Order of two Bloch levels at Z in an orthorhombic lattice with space group Pmma

A particle in the infinite continuum has H = −∇² + V, with

V = −0.3 C₁ + 0.2 C₂ + 0.3 C₃
C₁ = cos z
C₂ = cos y cos z
C₃ = sin x cos y sin z

The coordinates are the phases bᵢ·r of the cell's reciprocal basis, so ∇² = ∂x² + 1.5∂y² + 0.5∂z², with energies in units of ħ²b₁²/2m. Reciprocal vectors G = (h, j, l) have integer entries, and |G|² = h² + 1.5j² + 0.5l².

At Bloch vector k = (0, 0, 1/2), sector A is even under (x, y, z) → (−x + π, y, z), (x, −y, z) and (x + π, y, −z). Sector B is even under (−x + π, y, z) and (x, −y, z), and odd under (x + π, y, −z). Bound their lowest levels, E_A and E_B, and Δ = E_B − E_A.

Bounds are rounded outwards (lower ones down, upper ones up). Percentages, and bounds on Δ for this V, come from the printed numbers.

Term by term V ≥ −(0.3×1 + 0.2×1 + 0.3×1) = −0.8, and subdividing the cell proves V ≥ v = −0.584.

Sector A has symmetrized waves of kinetic energy 0.125, 1.125, 1.125, …, of which nine are needed.

function | kinetic energy t | mean square
f₁ = cos(z/2) | 0.125 | 1/2
f₂ = cos(3z/2) | 1.125 | 1/2
f₃ = cos y cos(z/2) | 1.625 | 1/4
f₄ = sin x cos y sin(z/2) | 2.625 | 1/8
f₅ = cos y cos(3z/2) | 2.625 | 1/4
f₆ = cos(5z/2) | 3.125 | 1/2
f₇ = sin x cos y sin(3z/2) | 3.625 | 1/8
f₈ = cos y cos(5z/2) | 4.625 | 1/4
f₉ = sin x cos y sin(5z/2) | 5.625 | 1/8

C₁f₁ = (1/2) f₁ + (1/2) f₂
C₂f₁ = (1/2) f₃ + (1/2) f₅
C₃f₁ = (1/2) f₄ + (1/2) f₇
Vf₁ = −0.15 f₁ − 0.15 f₂ + 0.1 f₃ + 0.15 f₄ + 0.1 f₅ + 0.15 f₇
C₁f₂ = (1/2) f₁ + (1/2) f₆
C₂f₂ = (1/2) f₃ + (1/2) f₈
C₃f₂ = −(1/2) f₄ + (1/2) f₉
Vf₂ = −0.15 f₁ + 0.1 f₃ − 0.15 f₄ − 0.15 f₆ + 0.1 f₈ + 0.15 f₉

So f₁ has energy θ = 0.125 − 0.15 = −0.025, and squared couplings (after normalization) w₂ = 0.15² = 0.0225, w₃ = 0.1²/2 = 0.005, w₄ = 0.15²/4 = 0.005625, w₅ = 0.1²/2 = 0.005 and w₇ = 0.15²/4 = 0.005625. Orthogonal to f₁ and f₂, H ≥ t + v ≥ 1.125 − 0.584 = 0.541. So E = −0.0563 is a lower bound if the Schur complement of H − E on f₁ and f₂ is nonnegative. Each other function lowers that by at most the product of its couplings over t + v − E, which leaves 1/2 × [[a, b], [b, c]], with
a = 0.0313 − 0.005/1.0973 − 0.010625/2.0973 − 0.005625/3.0973 ≥ 0.01986
c = 1.1813 − 0.005/1.0973 − 0.005625/2.0973 − 0.0225/2.5973 − 0.005/4.0973 − 0.005625/5.0973 ≥ 1.16307
|b| = |−0.15 − 0.005/1.0973 + 0.005625/2.0973| ≤ 0.15188
As a > 0 and ac ≥ b², E_A ≥ −0.0563. From above, f₁ + u f₂ has energy (−0.025 − 0.3 u + 1.125 u²)/(1 + u²), and u = 0.13 gives E_A ≤ −0.0442.

Sector B starts at t = 0.125, 1.125, 1.125, …, of which nine are needed.

function | t | mean square
g₁ = sin(z/2) | 0.125 | 1/2
g₂ = sin(3z/2) | 1.125 | 1/2
g₃ = cos y sin(z/2) | 1.625 | 1/4
g₄ = sin x cos y cos(z/2) | 2.625 | 1/8
g₅ = cos y sin(3z/2) | 2.625 | 1/4
g₆ = sin(5z/2) | 3.125 | 1/2
g₇ = sin x cos y cos(3z/2) | 3.625 | 1/8
g₈ = cos y sin(5z/2) | 4.625 | 1/4
g₉ = sin x cos y cos(5z/2) | 5.625 | 1/8

C₁g₁ = −(1/2) g₁ + (1/2) g₂
C₂g₁ = −(1/2) g₃ + (1/2) g₅
C₃g₁ = (1/2) g₄ − (1/2) g₇
Vg₁ = 0.15 g₁ − 0.15 g₂ − 0.1 g₃ + 0.15 g₄ + 0.1 g₅ − 0.15 g₇
C₁g₂ = (1/2) g₁ + (1/2) g₆
C₂g₂ = (1/2) g₃ + (1/2) g₈
C₃g₂ = (1/2) g₄ − (1/2) g₉
Vg₂ = −0.15 g₁ + 0.1 g₃ + 0.15 g₄ − 0.15 g₆ + 0.1 g₈ − 0.15 g₉

Here θ = 0.125 + 0.15 = 0.275, and w₂ = 0.15² = 0.0225, w₃ = 0.1²/2 = 0.005, w₄ = 0.15²/4 = 0.005625, w₅ = 0.1²/2 = 0.005 and w₇ = 0.15²/4 = 0.005625. Keeping g₁ and g₂, with E = 0.236 below 1.125 − 0.584:
a = 0.039 − 0.005/0.805 − 0.010625/1.805 − 0.005625/2.805 ≥ 0.02489
c = 0.889 − 0.005/0.805 − 0.005625/1.805 − 0.0225/2.305 − 0.005/3.805 − 0.005625/4.805 ≥ 0.86742
|b| = |−0.15 + 0.005/0.805 − 0.005625/1.805| ≤ 0.14691
As a > 0 and ac ≥ b², E_B ≥ 0.236. From above, g₁ + u g₂ has energy (0.275 − 0.3 u + 1.125 u²)/(1 + u²), and u = 0.17 gives E_B ≤ 0.2494.

So far 0.2802 ≤ Δ ≤ 0.3057, which already puts A lower. Now let P project on a sector's n functions of least kinetic energy, listed above or not. Ritz's upper bound ignores the rest. Schur's lower bound keeps the couplings to them, but lowers V to −0.584 among them. Aronszajn's lowers W = V + 0.584 ≥ 0 to WP(PWP)⁻¹PW, and also bounds the second level, which Temple's inequality needs.

sector | n | Ritz (upper) | Schur | Aronszajn | Temple | (upper − best lower)/splitting | time
A | 1 | −0.025 | −0.073 | −0.069 | −0.103 | 15% | 5 ms
A | 3 | −0.044 | −0.057 | −0.056 | −0.065 | 4.1% | 6 ms
A | 7 | −0.0521 | −0.0544 | −0.0543 | −0.0581 | 0.75% | 4 ms
A | 17 | −0.0539760 | −0.0539806 | −0.0539806 | −0.0540069 | 0.0016% | 6 ms
B | 1 | 0.275 | 0.196 | 0.202 | 0.110 | 25% | 5 ms
B | 3 | 0.250 | 0.236 | 0.236 | 0.215 | 4.8% | 6 ms
B | 7 | 0.2421 | 0.2399 | 0.2399 | 0.2336 | 0.75% | 5 ms
B | 17 | 0.2403082 | 0.2403039 | 0.2403040 | 0.2402607 | 0.0014% | 6 ms

Hence 0.2942800 ≤ Δ ≤ 0.2942888, and A is lower. Among all the levels at this k (uncertified), E_A is band 1 and E_B is band 2.

First-order perturbation theory gives Δ = 0.3. Second order gives −0.025 − 0.0225/1 − 0.005/1.5 − 0.010625/2.5 − 0.005625/3.5 ≈ −0.05669 for A, which is provably too low, by about 0.92% of |Δ|. For B it gives 0.275 − 0.0225/1 − 0.005/1.5 − 0.010625/2.5 − 0.005625/3.5 ≈ 0.24331, which is provably too high, by about 1.0% of |Δ|.

With λV in place of V, second order predicts Δ ≈ 0.3 λ.

λ | predicted | certified Δ
−1 | −0.300 | [−0.295, −0.294]
0.25 | 0.0750 | [0.0749, 0.0750]
0.5 | 0.150 | [0.149, 0.150]
1 | 0.300 | [0.294, 0.295]
2 | 0.600 | [0.557, 0.558]
4 | 1.20 | [0.856, 0.857]